Lowest level of a polyomino of 19 squares with free and repulsive walls

· · · A B · ·
· · C D E · ·
· F G H I · ·
J K L M N O P
· · · Q R · ·
· · · · S · ·

In the union of these 19 unit squares, a particle has the energy ∫|∇ψ|² + ∮αψ², so that ∂ψ/∂n + αψ = 0 on the boundary. Here α = 5 along the top of AB; and α = 0 (free, or Neumann) on every other wall. Bound the lowest eigenvalue λ, in the continuum. How does λ respond to a change of one wall?

Bounds are rounded outwards (lower ones down, upper ones up). Gaps come from the printed bounds.

A constant ψ gives λ ≤ (5×2)/19 = 10/19. Along a straight run of squares, the energy per unit probability is at least the lowest level of an interval with the same length and end coefficients.

direction | runs | length | α at the ends | level ≥
along x | AB, QR | 2 | 0, 0 | 0
along x | CDE | 3 | 0, 0 | 0
along x | FGHI | 4 | 0, 0 | 0
along x | JKLMNOP | 7 | 0, 0 | 0
along x | S | 1 | 0, 0 | 0
along y | ADHMQ | 5 | 0, 5 | 0.0912
along y | BEINRS | 6 | 0, 5 | 0.0641
along y | CGL | 3 | 0, 0 | 0
along y | FK | 2 | 0, 0 | 0
along y | J, O, P | 1 | 0, 0 | 0

No square's two runs are cheaper than C's, so slicing gives only λ ≥ 0.

From above, try a piecewise bilinear ψ with these corner values:

 ·  ·  ·  1  1  1  ·  ·
 ·  · 11  8  6  6  ·  ·
 · 14 12 11 10 10  ·  ·
15 14 14 13 13 14 16 16
15 15 14 14 15 15 15 16
 ·  ·  · 15 15 16  ·  ·
 ·  ·  ·  · 16 16  ·  ·

Summed over A to S, ∫|∇ψ|² = (226 + 150 + 52 + 88 + 96 + 16 + 30 + 40 + 76 + 4 + 4 + 4 + 16 + 16 + 10 + 4 + 4 + 4 + 4)/6 = 422/3 and ∫ψ² = (688 + 516 + 3994 + 2800 + 2352 + 6568 + 5640 + 4990 + 5008 + 7834 + 7312 + 6808 + 6814 + 7318 + 8104 + 8932 + 7834 + 8374 + 8932)/36 = 55409/18. The integral of ψ² is 2 where α = 5. So λ ≤ 2712/55409 ≤ 0.04895.

Hersch's method gives each shared edge its own number p, and adds p∫ψ² over that edge to the energy on one side and −p∫ψ² on the other, which changes nothing in total. Each square then separates into intervals with these Robin coefficients at their ends (α at walls), and λ is at least the lowest square's level. The table gives each interval's two coefficients and its ground state, with rounded constants and coordinates measured within the square, and adds up the exact levels, each rounded down.

square | x ends: ground state | y ends: ground state | level ≥
A | (0, 0.113): cos(0.330x) | (−0.858, 5): sinh(0.250(1−y) + 0.050) | 0.1088 − 0.0624 = 0.0464
B | (−0.113, 0): cosh(0.343(1−x)) | (−0.768, 5): sin(0.402(1−y) + 0.080) | −0.1174 + 0.1615 = 0.0441
C | (0, 0.294): cos(0.517x) | (−0.208, 0): cosh(0.472(1−y)) | 0.2673 − 0.2233 = 0.0440
D | (−0.294, 0.066): cosh(0.517(1−x) + 0.13) | (−0.26, 0.858): sin(0.558(1−y) + 0.58) | −0.2674 + 0.3114 = 0.0440
E | (−0.066, 0): cosh(0.260(1−x)) | (−0.362, 0.768): sin(0.336(1−y) + 0.41) | −0.0675 + 0.1126 = 0.0451
F | (0, 0.106): cos(0.320x) | (−0.057, 0): cosh(0.241(1−y)) | 0.1023 − 0.0581 = 0.0442
G | (−0.106, 0.057): cosh(0.237(1−x) + 0.25) | (−0.086, 0.208): cos(0.316y + 0.27) | −0.0560 + 0.1000 = 0.0440
H | (−0.057, 0.028): cosh(0.176(1−x) + 0.16) | (−0.144, 0.26): cos(0.275y + 0.48) | −0.0309 + 0.0756 = 0.0447
I | (−0.028, 0): cosh(0.168(1−x)) | (−0.21, 0.362): cos(0.269y + 0.66) | −0.0283 + 0.0722 = 0.0439
J | (0, 0.045): cos(0.211x) | (0, 0): 1 | 0.0443
K | (−0.045, 0.035): cosh(0.108(1−x) + 0.34) | (0, 0.057): cos(0.237y) | −0.0117 + 0.0559 = 0.0442
L | (−0.035, −0.004): cosh(0.198(1−x) − 0.020) | (0, 0.086): cos(0.289y) | −0.0394 + 0.0835 = 0.0441
M | (0.004, −0.009): cosh(0.0710x + 0.056) | (−0.082, 0.144): cos(0.222y + 0.35) | −0.0051 + 0.0491 = 0.0440
N | (0.009, −0.094): cosh(0.297x + 0.030) | (−0.058, 0.21): cos(0.365y + 0.16) | −0.0884 + 0.1330 = 0.0446
O | (0.094, −0.045): cos(0.210x − 0.42) | (0, 0): 1 | 0.0440
P | (0.045, 0): cos(0.211(1−x)) | (0, 0): 1 | 0.0443
Q | (0, −0.035): cosh(0.188x) | (0, 0.082): cos(0.283y) | −0.0355 + 0.0798 = 0.0443
R | (0.035, 0): cos(0.186(1−x)) | (−0.045, 0.058): cos(0.102y + 0.42) | 0.0345 + 0.0103 = 0.0448
S | (0, 0): 1 | (0, 0.045): cos(0.211y) | 0.0443

Hence λ ≥ 0.0439, set by I. Subdividing tightens this. Each row below uses the optimal p on its grid for the lower bound, and Rayleigh–Ritz with piecewise biquadratic functions for the upper one. Graded parts grow as 1:3:5:… from both ends.

parts per side | numbers p | functions | lower | upper | gap/upper | time
1 | 25 | 103 | 0.0443 | 0.0461 | 3.9% | 10 ms
2 equal | 126 | 357 | 0.04518 | 0.04589 | 1.5% | 30 ms
4 graded | 556 | 1321 | 0.04558 | 0.04579 | 0.46% | 60 ms
8 graded | 2328 | 5073 | 0.045716 | 0.045771 | 0.12% | 0.3 s
16 graded | 9520 | 19873 | 0.045753 | 0.045768 | 0.033% | 1.1 s

With a single wall changed, the same two methods give these enclosures of λ, for six of the 18 walls.

wall | α | lower | upper
top of OP | 0 → ∞ | 0.1128 | 0.1148
bottom of JKL | 0 → ∞ | 0.1562 | 0.1599
left of A | 0 → ∞ | 0.0624 | 0.0638
left of J | 0 → ∞ | 0.07701 | 0.07708
bottom of S | 0 → ∞ | 0.08587 | 0.08594
right of P | 0 → ∞ | 0.07650 | 0.07655